Quantum bond vibrations in a C₁₂H₁₀²⁺ skeleton with one five-membered ring and one eight-membered ring

In a Su–Schrieffer–Heeger model without Coulomb terms, 10 π electrons in all, each of spin ½, move on 12 carbon atoms, bonded along 1–2–3–4–5–6–7–8–9–10–11–12–5, 2–6. The one-electron matrix h has −t on each of the 13 bonds, and each t is the coordinate of its own untruncated oscillator, with the potential (t − 1)²/κ and the quantum ω. In units of an unstrained bond's hopping, κ = 0.5 and ω = 0.1. Enclose the ground energy E, counted from the free oscillators' zero-point energy.

Bounds are rounded outwards (lower ones down, upper ones up), and both terms of a bond's energy are rounded so as to lower it. The tables' gaps come from the printed numbers.

At t = 1, det(x + h) = x²(x¹⁰ − 13x⁸ + 61x⁶ − 2x⁵ − 127x⁴ + 10x³ + 112x² − 12x − 29). The occupied Hückel levels are −2.359, −1.770, −1.504, −1.126, −0.829, which give −15.176. A Lewis structure that doubles 1–2, 3–4, 5–12, 6–7, 8–9, at t = 1.5, gives E ≤ −5·2.5 = −12.5.

At any geometry the electrons' energy is at least −tr|X| − 2μ, with X = h − μ, and tr|X| ≤ tr(A + XA⁻¹X)/2 for every matrix A > 0. That is quadratic in the t's, so H lies above a set of softened harmonic oscillators. For μ = 0 and a diagonal A, each atom adds −A/2. A bond gains −ct², with c the mean of 1/A on its two atoms, and its ground energy is −c/(1 − κc) + (ω/2)(√(1 − κc) − 1).
A = 2, as in McClelland's bound, gives E ≥ −12·1 − 13(0.6667 + 0.0067) = −20.7542. Better, take A = 1.4 on the one atom with one bond, 1.9 on the eight atoms with two bonds and 2.3 on the three atoms with three bonds:
one bond of type 1–3: c = 185/322, 1 − κc = 459/644, energy −0.8062 − 0.0078
six bonds of type 2–2: c = 10/19, 1 − κc = 14/19, energy −0.7143 − 0.0071
four bonds of type 2–3: c = 210/437, 1 − κc = 332/437, energy −0.6326 − 0.0065
two bonds of type 3–3: c = 10/23, 1 − κc = 18/23, energy −0.5556 − 0.0058
So E ≥ −(1·1.4 + 8·1.9 + 3·2.3)/2 − 1·0.814 − 6·0.7214 − 4·0.6391 − 2·0.5614 = −20.5716.

From above, relaxing the bonds to t = 1 + κp, with p the bond order, moves the levels to −2.99, −2.31, −1.96, −1.47, −1.14, at an elastic cost of 2.295. From the unrounded levels, that determinant gives E ≤ −17.459, and mixing in states with one phonon and one electron–hole pair gives E ≤ −17.497 (20 ms). The unrounded levels' HOMO–LUMO gap goes from 0.829 to 1.124. The tables give upper minus lower bound relative to the upper bound's gain over Hückel, here 2.321. The choice A = |X|, with μ at the Fermi level, makes the inequality exact at one geometry. At the relaxed one its diagonal is 1.27, 2.08, 1.65, 1.70, 1.98, 1.93, 1.71, 1.72, 1.72, 1.72, 1.73, 1.69. The first two rows are worked above, and each later bound is a separate certificate with a full matrix A.
A | E ≥ | gap
a number | −20.7542 | 140%
by number of bonds | −20.5716 | 132%
|X| with every t ≈ 1.29 | −17.665 | 7.2%
|X| at the relaxed geometry | −17.616 | 5.1%
optimized (40 ms) | −17.613 | 5.0%

At the relaxed geometry the comparison potential touches the true one and is convex, so for classical nuclei that geometry is the global minimum (to 10⁻⁶ in energy). The optimized A leaves frequencies of 0.67, 0.68, 0.71, 0.72, 0.73, 0.74, 0.77, 0.79, 0.80, 0.83, 0.84, 0.85, 0.87 times ω. Against the determinant it loses 0.154, 1.6% of that in the potential's minimum and 98.4% in zero-point energy, while the phonon admixture gains 0.038. Uncertified:
bonds | Hückel p | relaxed t | mean t in the lower bound
1–2 | 0.73 | 1.39 | 1.38
2–3 | 0.47 | 1.21 | 1.21
2–6 | 0.44 | 1.20 | 1.20
3–4 | 0.74 | 1.39 | 1.38
4–5 | 0.54 | 1.26 | 1.25
5–6 | 0.43 | 1.21 | 1.21
5–12 | 0.57 | 1.28 | 1.28
6–7 | 0.61 | 1.31 | 1.31
7–8, 9–10 | 0.60 | 1.30 | 1.30
8–9 | 0.63 | 1.32 | 1.31
10–11, 11–12 | 0.62 | 1.31 | 1.31

one change | range of relaxed t | E ≥, relaxed A | E ≥, optimized A | E ≤ | gap
ω = 0.03 | as above | −17.507 | −17.506 | −17.471 | 1.5%
ω = 0.3 | as above | −17.926 | −17.904 | −17.561 | 14%
ω = 0.5 | as above | −18.237 | −18.180 | −17.614 | 23%
ω = 1 | as above | −19.014 | −18.826 | −17.716 | 44%
κ = 0.1 | 1.04 to 1.07 | −15.667 | −15.666 | −15.640 | 5.6%
κ = 0.2 | 1.09 to 1.15 | −16.155 | −16.154 | −16.104 | 5.4%
κ = 0.3 | 1.13 to 1.23 | −16.643 | −16.641 | −16.568 | 5.2%
κ = 1.2 | 1.43 to 2.00 | −21.031 | −21.012 | −20.760 | 4.5%
κ = 1.5 | 1.50 to 2.29 | unstable | −22.481 | −22.168 | 4.5%